Weighted clusters for a compass-type model on the J₁–J₂ simple cubic lattice, K = (−1, −0.5)

Spins 1/2 with Pauli matrices σ = (X, Y, Z) sit on the infinite J₁–J₂ simple cubic lattice. Its 3D cell has one site (A), and A(1,0,0) is A shifted by (1,0,0) cells. Each cell's nine bonds form two symmetry classes:
class 1, K₁ = −1: x-bond A–A(1,0,0); y-bond A–A(0,1,0); z-bond A–A(0,0,1) (first neighbours, making a connected net)
class 2, K₂ = −0.5: x-bonds A–A(1,1,0), A–A(1,−1,0); y-bonds A–A(0,1,1), A–A(0,1,−1); z-bonds A–A(1,0,1), A–A(1,0,−1) (second neighbours, making separate nets)
H = Σ K σᵞᵢσᵞⱼ counts each bond once. Here γ is the bond's own axis. Bound the ground-state energy per site, e.

Bounds are rounded outwards (lower ones down, upper ones up). Unless stated otherwise, gaps and percentages come from the printed numbers.

Let k₁, k₂ be the means of ⟨σᵞσᵞ⟩ over each class. Then e = −3k₁ − 3k₂. A symmetry that permutes the bonds' axes permutes X, Y and Z with them, by a rotation that includes time reversal if the permutation is odd. A site's half of its bonds splits by axis into anticommuting sums, with norms (2, 2, 2) at A. Their squares add, so e ≥ −√(2² + 2² + 2²) ≥ −3.4642.

Any state bounds e from above. These repeat a unit along the given cell vectors, perhaps with commuting or disjoint gates on top, so that interval arithmetic can evaluate them on the infinite lattice.
optimized unit | repeated by | e ≤
one unentangled spin | (1,0,0) (0,1,0) (0,0,1) | −2 + 10⁻⁶
one spin with 9 commuting gates exp(−iθSᶻSᶻ), one a bond, in local axes | (1,0,0) (0,1,0) (0,0,1) | −2.1767
one 16-site cluster | (2,2,0) (1,−1,2) (1,−2,−1) | −2.0990
one 16-site cluster joined by four 4-site gates | (2,−1,2) (1,2,0) (1,−1,−2) | −2.1478

For Anderson's cluster bound, spread one cell's total couplings, −3 for k₁ and −3 for k₂, over the matching terms in a cluster, to make an operator W. Averaged over its symmetry copies, ⟨W⟩ = e in the ground state, so e ≥ λ for its lowest eigenvalue λ. The weights can be tuned, and other terms added with weights that cancel over equivalent places, since neither changes that average. These are six of 50 clusters tried with tuned weights, each the best trade-off of bound and simplicity in its size range, except III, picked as a weaker contrast:
I, a tetrahedron with one of its 37 neighbours: A, A(1,0,0), A(0,−1,0), A(0,0,−1), A(1,−1,−1)
II, a tetrahedron with three of its 37 neighbours: A, A(1,0,0), A(0,−1,0), A(0,0,−1), A(1,−1,0), A(1,0,−1), A(0,−1,−1)
III, A with six of its 18 neighbours: A, A(1,0,0), A(−1,0,0), A(0,1,0), A(0,−1,0), A(0,0,1), A(0,0,−1)
IV, a square with five of its 40 neighbours: A, A(1,0,0), A(1,1,1), A(0,1,1), A(0,0,1), A(0,1,0), A(1,0,1), A(1,1,0), A(−1,0,0)
V, a tetrahedron with seven of its 37 neighbours: A, A(1,0,0), A(0,−1,0), A(0,0,−1), A(1,−1,−1), A(1,−1,0), A(1,0,−1), A(0,−1,−1), A(−1,0,0), A(0,1,0), A(0,0,1)
VI, a class-2 bond with twelve of its 28 neighbours: A, A(1,1,0), A(1,0,0), A(0,1,0), A(−1,0,0), A(2,1,0), A(0,0,1), A(0,0,−1), A(1,1,1), A(1,1,−1), A(1,0,1), A(1,0,−1), A(0,1,1), A(0,1,−1)

The table has certified lower bounds on e, with the number of free weights in brackets. The gap is from a row's best bound to the best trial state's energy, relative to that energy's magnitude, 2.1767.
cluster | sites | bonds by class | equal weights | tuned weights | added pair terms | added four-site terms | gap | seconds
I | 5 | 3+6 | −3.0827 | −3.0827 (1) | −3.0660 (3) | −3.0022 (6) | 38% | <0.1
II | 7 | 9+9 | −2.9217 | −2.9087 (4) | −2.8963 (14) | −2.8951 (182) | 33% | 0.6
III | 7 | 6+12 | −3.2038 | none free | none free | none free | 47% | 0.1
IV | 9 | 13+14 | −2.8487 | −2.8013 (25) | −2.7488 (89) | not run | 26% | 12
V | 11 | 15+21 | −2.7647 | −2.6935 (10) | −2.6411 (36) | not run | 21% | 4
VI | 14 | 22+28 | −2.7746 | −2.6209 (15) | −2.5666 (71) | not run | 18% | 58
On VI, tuned weights close 26% of the gap from −2.7746 and added pair terms 9.1%. The 5 sites of I beat the 7 of III by 0.2016.

Number the sites of VI from 1 to 14. Each row's terms share its weight evenly.
for | terms | equal weight | mean in a ground state of that W | tuned weight
k₁ | 1–3, 2–4 | −3/11 | 0.273 | −0.59
k₁ | 1–4, 2–3 | −3/11 | 0.232 | −0.5
k₁ | 1–5, 2–6 | −3/11 | 0.323 | −0.25
k₁ | 1–7, 1–8, 2–9, 2–10 | −6/11 | 0.742 | −0.61
k₁ | 3–11, 3–12, 4–13, 4–14 | −6/11 | 0.738 | −0.51
k₁ | 7–11, 8–12, 9–13, 10–14 | −6/11 | 0.359 | −0.3
k₁ | 7–13, 8–14, 9–11, 10–12 | −6/11 | 0.324 | −0.24
k₂ | 1–2 | −3/28 | 0.243 | −0.21
k₂ | 1–11, 1–12, 2–13, 2–14 | −3/7 | 0.716 | −0.42
k₂ | 1–13, 1–14, 2–11, 2–12 | −3/7 | 0.194 | −0.69
k₂ | 3–4 | −3/28 | 0.244 | −0.19
k₂ | 3–6, 4–5 | −3/14 | 0.285 | −0.07
k₂ | 3–7, 3–8, 4–9, 4–10 | −3/7 | 0.740 | −0.32
k₂ | 3–9, 3–10, 4–7, 4–8 | −3/7 | 0.179 | −0.59
k₂ | 5–7, 5–8, 6–9, 6–10 | −3/7 | 0.781 | −0.12
k₂ | 7–9, 8–10 | −3/14 | 0.292 | −0.2
k₂ | 11–13, 12–14 | −3/14 | 0.348 | −0.19
Equal weights let k₂ be 0.179 on 3–9 but 0.781 on the equivalent 5–7. Tuning gives these two terms the weights −0.15 and −0.030, and both means become 0.414 in a mixture of the tuned W's lowest states. With these rounded weights, interval Cholesky factorization proves W ≥ −2.6211, so e ≥ −2.6211. The table's −2.6209 comes from a separate certificate, with the weights tuned to seven decimals.

That optimum still tells apart operators that the lattice makes equivalent. Added terms equalize the sets (a), (b) and (c) in turn, each the best of up to four tried, using 21 of the 56 further free weights.
set | added terms | mean just before its turn | weight
(a) | Y₁Y₃, Y₂Y₄ | −0.238 | 0.11
(a) | Z₁Z₄, Z₂Z₃ | −0.350 | −0.06
(a) | Y₂Y₆, Y₁Y₅ | −0.084 | 0.03
(a) | X₁X₇, X₂X₉, X₁X₈, X₂X₁₀ | −0.153 | −0.05
(a) | X₃X₁₁, X₄X₁₃, X₃X₁₂, X₄X₁₄ | −0.164 | −0.01
(a) | Y₇Y₁₁, Y₈Y₁₂, Y₉Y₁₃, Y₁₀Y₁₄ | −0.321 | 0.09
(a) | Z₇Z₁₃, Z₈Z₁₄, Z₉Z₁₁, Z₁₀Z₁₂ | −0.445 | −0.11
(b) | Z₁Z₃, Z₂Z₄ | 0.410 | 0.07
(b) | X₁X₄, X₂X₃ | 0.410 | −0.06
(b) | Z₂Z₆, Z₁Z₅ | 0.380 | −0.1
(b) | Y₁Y₇, Y₂Y₉, Y₁Y₈, Y₂Y₁₀ | 0.389 | −0.23
(b) | Y₃Y₁₁, Y₄Y₁₃, Y₃Y₁₂, Y₄Y₁₄ | 0.410 | 0.08
(b) | Z₇Z₁₁, Z₈Z₁₂, Z₉Z₁₃, Z₁₀Z₁₄ | 0.483 | 0.35
(b) | X₇X₁₃, X₈X₁₄, X₉X₁₁, X₁₀X₁₂ | 0.395 | −0.11
(c) | Z₁Z₂ | −0.053 | 0.05
(c) | Y₁Y₁₁, Y₁Y₁₂, Y₂Y₁₃, Y₂Y₁₄ | −0.081 | −0.05
(c) | X₁X₁₃, X₁X₁₄, X₂X₁₁, X₂X₁₂ | −0.074 | 0
(c) | Z₃Z₄ | −0.065 | 0.02
(c) | Z₃Z₆, Z₄Z₅ | −0.102 | −0.01
(c) | Y₄Y₉, Y₄Y₁₀, Y₃Y₇, Y₃Y₈ | −0.082 | −0.05
(c) | X₃X₉, X₃X₁₀, X₄X₇, X₄X₈ | −0.073 | 0.01
(c) | Y₅Y₇, Y₅Y₈, Y₆Y₉, Y₆Y₁₀ | −0.085 | −0.02
(c) | Z₇Z₉, Z₈Z₁₀ | −0.032 | 0.03
(c) | Z₁₁Z₁₃, Z₁₂Z₁₄ | −0.033 | 0.02
The 17 earlier weights are now −0.54, −0.59, −0.27, −0.72, −0.44, −0.3, −0.14, −0.37, −0.71, −0.72, −0.15, −0.05, −0.39, −0.38, −0.07, −0.09, −0.07. With this rounding, W ≥ −2.5804, so e ≥ −2.5804, a gain of 0.0407. With unrounded weights, the three steps bring 54.5%, 39.6% and 5.9% of the gain. The table's −2.5666 comes from a separate certificate, with all 71 free weights tuned to seven decimals.

The best lower bound is the table's entry for VI with added pair terms, whose certificate isn't printed. So −2.5666 ≤ e ≤ −2.1767, which is 0.1767 to 0.5666 below the unentangled state's −2.
uncertified mean | optimum of cluster VI | best trial state | difference × coefficient in e
k₁ | 0.4443 | 0.3812 | 0.1893
k₂ | 0.4112 | 0.3444 | 0.2004
The last column adds up to 0.3897, which differs from cluster VI's gap of 0.3899 owing to rounding.

Retuning cluster V, without added terms, at other values of K₂ gives these bounds, beside its uncertified means:
K₂ | e ≥ | k₁ | k₂
−1.1 | −4.2997 | 0.43 | 0.46
−0.9 | −3.7563 | 0.44 | 0.45
−0.7 | −3.2198 | 0.45 | 0.44
−0.3 | −2.1854 | 0.48 | 0.41
−0.1 | −1.7173 | 0.50 | 0.36
0.3 | −2.1854 | 0.48 | −0.41
Used as a trial state at another K₂, the original ground state has energy e + (6k₂)(K₂ + 0.5), which can't be below that row's bound. Since e ≤ −2.1767, K₂ = −0.1 gives k₂ ≥ (−1.7173 + 2.1767)/2.4 ≥ 0.191 and K₂ = −1.1 gives k₂ ≤ (−4.2997 + 2.1767)/(−3.6) ≤ 0.590.